A quantum Hall bilayer at total filling 2/3 of the n = 2 Landau level, with Yukawa repulsion

Spin-polarized electrons, half in each of two infinite planes, are confined to the n = 2 Landau level, at total filling ν = 2/3, with no tunnelling. Lengths are in magnetic lengths ℓ, and energies in e²/ℓ. The pair potential is v(r) = exp(−0.8r)/r, with transform v̂(k) = 2π/√(k² + 0.64). The level's form factor is F = 1 − x + (1/8)x², with x = k². Between the layers it is v_o = v(√(r² + d²)), for separations d = 0.3, 0.8 and 2. We bound ε, the least interaction energy per particle less the uniform mean field, in this projected model.

Bounds are rounded outwards: lower ones and their terms down, and upper ones (the trial states' energies) up. Gaps and percentages come from the printed numbers.

A particle has on average aₘ ≥ 0 partners of relative angular momentum m in its own layer, and bₘ ≥ 0 in the other. The guiding centres Rⱼ have three nonnegative structure factors s = ⟨|Σⱼσⱼ exp(ik·Rⱼ)|²⟩/N, averaged over angles. In s₊, σ = 1 and the mean density's peak is removed; in s₋, σ = ±1 by layer; and in sₓ, σ flips the layer. With [f] = ∫s f exp(−x/2) dx, x = k² and Laguerre's Lₘ(x),

aₘ = 2/3 − 2(−1)ᵐ + ([Lₘ]₊ + [Lₘ]₋)/2, bₘ = 2/3 + ([Lₘ]₊ − [Lₘ]₋)/2, [Lₘ]ₓ = (−1)ᵐ(2 − bₘ).

The last relation holds because swapping a pair's labels is, by the statistics, swapping its positions. Likewise aₘ = 0 for even m. With U_± = F²(v̂ ± v̂_o)/(8π), ε = ε₀ + ([U₊]₊ + [U₋]₋)/2, where ε₀ = −½∫(U₊ + U₋) exp(−x/2) dx = −0.22279, rounded down. Since s ≥ 0, any W ≤ U has [W] ≤ [U], and any Y ≥ 0 has [Y] ≥ 0. A certificate is a W whose moment the constraints bound from below. Interval arithmetic proves each inequality for all x > 0.

d = 0.3.
W₊ = 0.0362L₀ + 0.02285L₂ + 0.00185L₃ + 0.0335L₄ + 0.0038L₅ = 0.0982 − 0.20425x + 0.2674x²/2 − 0.17385x³/6 + 0.0525x⁴/24 − 0.0038x⁵/120 ≤ U₊
W₋ = 0.0202L₀ + 0.01255L₂ + 0.00185L₃ + 0.0183L₄ + 0.0015L₅ = 0.0544 − 0.11135x + 0.1429x²/2 − 0.09005x³/6 + 0.0258x⁴/24 − 0.0015x⁵/120 ≤ U₋

x | 0.5 | 1.2 | 1.4 | 2 | 2.7 | 4 | 5.7 | 7.2
U₊ | 0.1141 | 0.0001 | 0.0069 | 0.0621 | 0.1343 | 0.1769 | 0.0595 | 0.0100
W₊ | 0.0260 | 0.00002 | 0.0030 | 0.0267 | 0.0628 | 0.0936 | 0.0305 | 0.0097
U₋ | 0.0181 | 0.00002 | 0.0015 | 0.0148 | 0.0359 | 0.0552 | 0.0215 | 0.0040
W₋ | 0.0148 | −0.0001 | 0.0014 | 0.0142 | 0.0346 | 0.0541 | 0.0212 | 0.0019

So [W₊]₊ + [W₋]₋ = 0.2692 − 0.1964ν + 0.016b₀ + 0.0103b₂ + 0.0037a₃ + 0.0152b₄ + 0.0053a₅ + 0.0023b₅, and ε ≥ −0.22279 + 0.06913 = −0.15366.

d = 0.8.
W₊ = 0.0335L₀ + 0.02L₂ + 0.005L₃ + 0.0295L₄ + 0.004L₅ = 0.092 − 0.193x + 0.252x²/2 − 0.163x³/6 + 0.0495x⁴/24 − 0.004x⁵/120 ≤ U₊
W₋ = 0.0325L₀ + 0.019L₂ + 0.005L₃ + 0.0275L₄ + 0.004L₅ = 0.088 − 0.183x + 0.239x²/2 − 0.155x³/6 + 0.0475x⁴/24 − 0.004x⁵/120 ≤ U₋
Y = 0.001L₀ ≥ 0

x | 0.5 | 1.2 | 1.3 | 2 | 2.8 | 4 | 5.9 | 6.6
U₊ | 0.09421 | 0.00010 | 0.00188 | 0.04895 | 0.1112 | 0.1368 | 0.03324 | 0.00249
W₊ | 0.02373 | −0.00091 | 0.00012 | 0.02460 | 0.06411 | 0.09120 | 0.02079 | −0.00745
U₋ | 0.03796 | 0.00005 | 0.00095 | 0.02798 | 0.07008 | 0.09534 | 0.02563 | 0.00197
W₋ | 0.02327 | −0.00014 | 0.00083 | 0.02393 | 0.06130 | 0.08720 | 0.02239 | −0.00339
Y | 0.00100 | 0.00100 | 0.00100 | 0.00100 | 0.00100 | 0.00100 | 0.00100 | 0.00100

So [W₊]₊ + [W₋]₋ − [Y]ₓ = 0.286 − 0.184ν + 0.002b₀ + 0.001b₂ + 0.01a₃ + 0.002b₄ + 0.008a₅, and ε ≥ −0.22279 + 0.08166 = −0.14113.

d = 2.
W₊ = 0.03595L₀ + 0.0209L₂ + 0.0061L₃ + 0.0295L₄ + 0.0045L₅ = 0.09695 − 0.2006x + 0.2612x²/2 − 0.1691x³/6 + 0.052x⁴/24 − 0.0045x⁵/120 ≤ U₊
W₋ = W₊ ≤ U₋
Y = 0.0001L₀ ≥ 0

x | 0.5 | 1.2 | 2 | 2.8 | 4 | 6.2 | 9.2 | 14.3
U₊ | 0.07389 | 0.00008 | 0.03996 | 0.09285 | 0.1176 | 0.01499 | 0.4523 | 9.728
W₊ | 0.02591 | −0.00001 | 0.02615 | 0.06722 | 0.09668 | 0.01461 | 0.4097 | 9.699
U₋ | 0.05827 | 0.00007 | 0.03697 | 0.08841 | 0.1145 | 0.01483 | 0.4506 | 9.719
Y | 0.00010 | 0.00010 | 0.00010 | 0.00010 | 0.00010 | 0.00010 | 0.00010 | 0.00010

So [W₊]₊ + [W₋]₋ − [Y]ₓ = 0.3028 − 0.1939ν + 0.0001b₀ + 0.0122a₃ + 0.009a₅, and ε ≥ −0.22279 + 0.08676 = −0.13603.

Upper bounds come from Hartree–Fock states. In a coherent one every electron is in the layers' even superposition, and in a staggered one each layer has its own shifted copy of the pattern.

State | d = 0.3 | d = 0.8 | d = 2
coherent uniform occupation | −0.1149 | −0.0931 | −0.0791
coherent stripes | −0.1319 (period 6.1) | −0.1075 (period 6.1) | −0.0899 (period 6.1)
coherent triangular Wigner crystal | −0.1245 (of holes) | −0.1019 (of holes) | −0.0857 (of holes)
coherent triangular crystal of 2-particle bubbles | −0.1337 (of holes) | −0.1091 (of holes) | −0.0911 (of holes)
coherent triangular crystal of 3-particle bubbles | −0.1320 (of holes) | −0.1075 (of holes) | −0.0900 (of holes)
coherent triangular crystal of 4-particle bubbles | −0.1251 (of holes) | −0.1018 (of holes) | −0.0858 (of holes)
staggered stripes | −0.1236 (period 12) | −0.1098 (period 6.2) | −0.1101 (period 6.1)
staggered triangular Wigner crystal | −0.1006 | −0.0965 | −0.0939
staggered square Wigner crystal | −0.1049 | −0.1006 | −0.0975
staggered square crystal of 2-particle bubbles | −0.1109 | −0.1116 | −0.1120

Optimized lower bounds follow, first from the pair constraints up to a given m, and last with one group of them left out.

Constraints | d = 0.3 | d = 0.8 | d = 2 | Time
s ≥ 0 alone | −0.2228 | −0.2228 | −0.2228 | –
m ≤ 1 | −0.2228 | −0.2228 | −0.2228 | 0.1 s
m ≤ 3 | −0.2228 | −0.2228 | −0.2228 | 0.2 s
m ≤ 5 | −0.1535 | −0.1381 | −0.1356 | 0.1 s
m ≤ 7 | −0.1535 | −0.1373 | −0.1334 | 0.2 s
m ≤ 11 | −0.1530 | −0.1367 | −0.1329 | 0.3 s
m ≤ 15 | −0.1530 | −0.1366 | −0.1328 | 0.5 s
m ≤ 19 | −0.1530 | −0.1366 | −0.1327 | 0.8 s
m ≤ 19 without the statistics' zeros | −0.1531 | −0.1367 | −0.1334 | –
m ≤ 18 without aₘ ≥ 0 | −0.1541 | −0.1428 | −0.1418 | –
m ≤ 19 without bₘ ≥ 0 | −0.1631 | −0.1381 | −0.1328 | –
m ≤ 19 without sₓ ≥ 0 | −0.1530 | −0.1366 | −0.1327 | –

With gaps relative to the best trial energy:
At d = 0.3, −0.1530 ≤ ε ≤ −0.1337 (14%).
At d = 0.8, −0.1366 ≤ ε ≤ −0.1116 (22%).
At d = 2, −0.1327 ≤ ε ≤ −0.1120 (18%).

The first amplitudes at the relaxations' optima are uncertified, and 0 means under 0.0005.

m | 0 | 1 | 2 | 3 | 4 | 5 | 6 | 7
pseudopotential Vₘ in a layer | 0.177 | 0.0673 | 0.101 | 0.0625 | 0.101 | 0.0409 | 0.0232 | 0.0146
d = 0.3, Vₘ across | 0.129 | 0.0629 | 0.0719 | 0.0560 | 0.0624 | 0.0363 | 0.0220 | 0.0141
d = 0.3, aₘ | 0 | 1.31 | 0 | 0 | 0 | 0 | 0 | 2.12
d = 0.3, bₘ | 0 | 1.41 | 0 | 2.04 | 0 | 0 | 3.31 | 0
d = 0.8, Vₘ across | 0.0785 | 0.0477 | 0.0447 | 0.0382 | 0.0341 | 0.0247 | 0.0170 | 0.0117
d = 0.8, aₘ | 0 | 1.16 | 0 | 0 | 0 | 0 | 0 | 2.80
d = 0.8, bₘ | 0 | 1.48 | 0 | 2.23 | 0 | 0.06 | 2.54 | 0
d = 2, Vₘ across | 0.0251 | 0.0190 | 0.0159 | 0.0134 | 0.0112 | 0.00897 | 0.00705 | 0.00546
d = 2, aₘ | 0 | 1.19 | 0 | 0 | 0 | 0 | 0 | 2.03
d = 2, bₘ | 0 | 1.39 | 0 | 2.22 | 0 | 0.89 | 1.69 | 0